Ground state of 26 particles with the Riesz repulsion 1/r² on a ring torus

26 identical classical particles lie on the torus (ρ − 1.25)² + z² = 1 (ρ is the distance from the z axis). Each of the 325 pairs adds v = 1/r², with r the straight-line distance. Enclose the lowest energy E₀ over all configurations.

Bounds are rounded outwards (lower ones down, upper ones up). Gaps come from the printed bounds, and shares of the gap are rounded so that they add up.

The tangent in r² at r = 3.25 gives v ≥ 0.18934 − 0.0089633r² (rounded outwards). All points lie in a ball of squared radius 5.0625, so Σ_pairs r² ≤ 3422.25, and E₀ ≥ 30.8. A regular 26-gon at ρ = 2.25 has the distances 0.542, 1.077, 1.596, 2.091, 2.556, 2.984, 3.368, 3.703, 3.985, 4.208, 4.369, 4.467, 4.5. Unrounded, they give v = 3.40, 0.862, 0.393, 0.229, 0.153, 0.112, 0.0881, 0.0729, 0.0630, 0.0565, 0.0524, 0.0501, 0.0494, so E₀ ≤ 144.5.

The best of 600 numerical descents (point group C2), with its particles grouped by place on the meridian, and with distances and energies from the unrounded positions:
particles | ρ | z | azimuths φ (°) | nearest r | Σv within
4 | 1.18 to 1.4 | 0.99 to 1 | 36 148 239 328 | 1.22 to 1.27 | 1.535
3 | 1.66 to 1.9 | 0.76 to 0.91 | 95 198 286 | 1.2 to 1.25 | 0.354
12 | 2.09 to 2.24 | −0.54 to 0.54 | 0 29 62 94 126 160 187 222 253 286 319 348 | 1.17 to 1.27 | 12.815
3 | 1.66 to 1.9 | −0.91 to −0.76 | 62 149 253 | 1.2 to 1.25 | 0.354
4 | 1.18 to 1.4 | −1 to −0.99 | 19 109 200 312 | 1.22 to 1.27 | 1.535
Pairs between rows add 3.903 (1 with 2), 10.314 (1 with 3), 1.734 (1 with 4), 2.441 (1 with 5), 8.130 (2 with 3), 1.362 (2 with 4), 1.734 (2 with 5), 8.130 (3 with 4), 10.314 (3 with 5), 3.903 (4 with 5). The total, verified and rounded up, gives E₀ ≤ 68.56.

Let K(x, x′) = Σ_m K_m(s, s′) cos m(φ − φ′), s being the place on the meridian. If each K_m is a positive semidefinite form in a few functions of s, then Σ_ij K, with i = j included, is a sum of squares. Subtracting it and sharing the one-body terms among the pairs gives E₀ ≥ 325 min [v − 2K(x, x′) + W(x) + W(x′)] with W = −K(x, x)/25. With functions adapted to the trial configuration above, a semidefinite program picks K at sampled positions, and the minimum is then bounded rigorously on small cells that cover all positions. Its dual, the relaxed optimum, is a pair distribution that no configuration need have. The table gives its (uncertified) particle count and mean z in zones cut midway between the rows above. Gaps are relative to 26a|v′(a)| = 33.3, with a = 1.25 the median nearest distance.
functions for m = 0, 1, … | relaxed optimum | lower bound | gap | seconds
4 3 2 1 | 1.64 at 0.99, 0.11 at 0.84, 22.42 at ≈0, 0.17 at −0.81, 1.66 at −0.99 | 54.5 | 42% | 5.2
6 4 3 2 2 1 | 2.19 at 0.99, 4.9 at 0.9, 11.77 at ≈0, 4.81 at −0.9, 2.33 at −0.98 | 63.43 | 15% | 5.3
8 7 5 4 3 3 2 1 1 | 4.84 at 0.98, 1.28 at 0.88, 13.58 at 0.01, 1.7 at −0.88, 4.6 at −0.98 | 67.63 | 2.8% | 5.8
12 10 9 7 6 5 5 4 3 2 1 1 | 4.12 at 0.99, 2.1 at 0.78, 13.55 at ≈0, 2.07 at −0.76, 4.16 at −0.99 | 68.26 | 0.90% | 7.7
13 12 11 10 8 8 7 6 5 4 3 3 2 1 1 | 3.78 at 0.99, 2.94 at 0.79, 12.54 at ≈0, 2.92 at −0.79, 3.82 at −0.99 | 68.28 | 0.84% | 17

Of the best kernel's gap of 0.28 (with shares from unrounded values), 23% is the trial's Σ_ij K, led by m = 7 (6%), m = 3 (4%), m = 4 (4%) and m = 1 (3%). Passing from sampled positions to whole cells loses 30%, and the rest is pairs above the minimum.

In all, 68.28 ≤ E₀ ≤ 68.56, a gap of 0.84% against the tangent's 113%.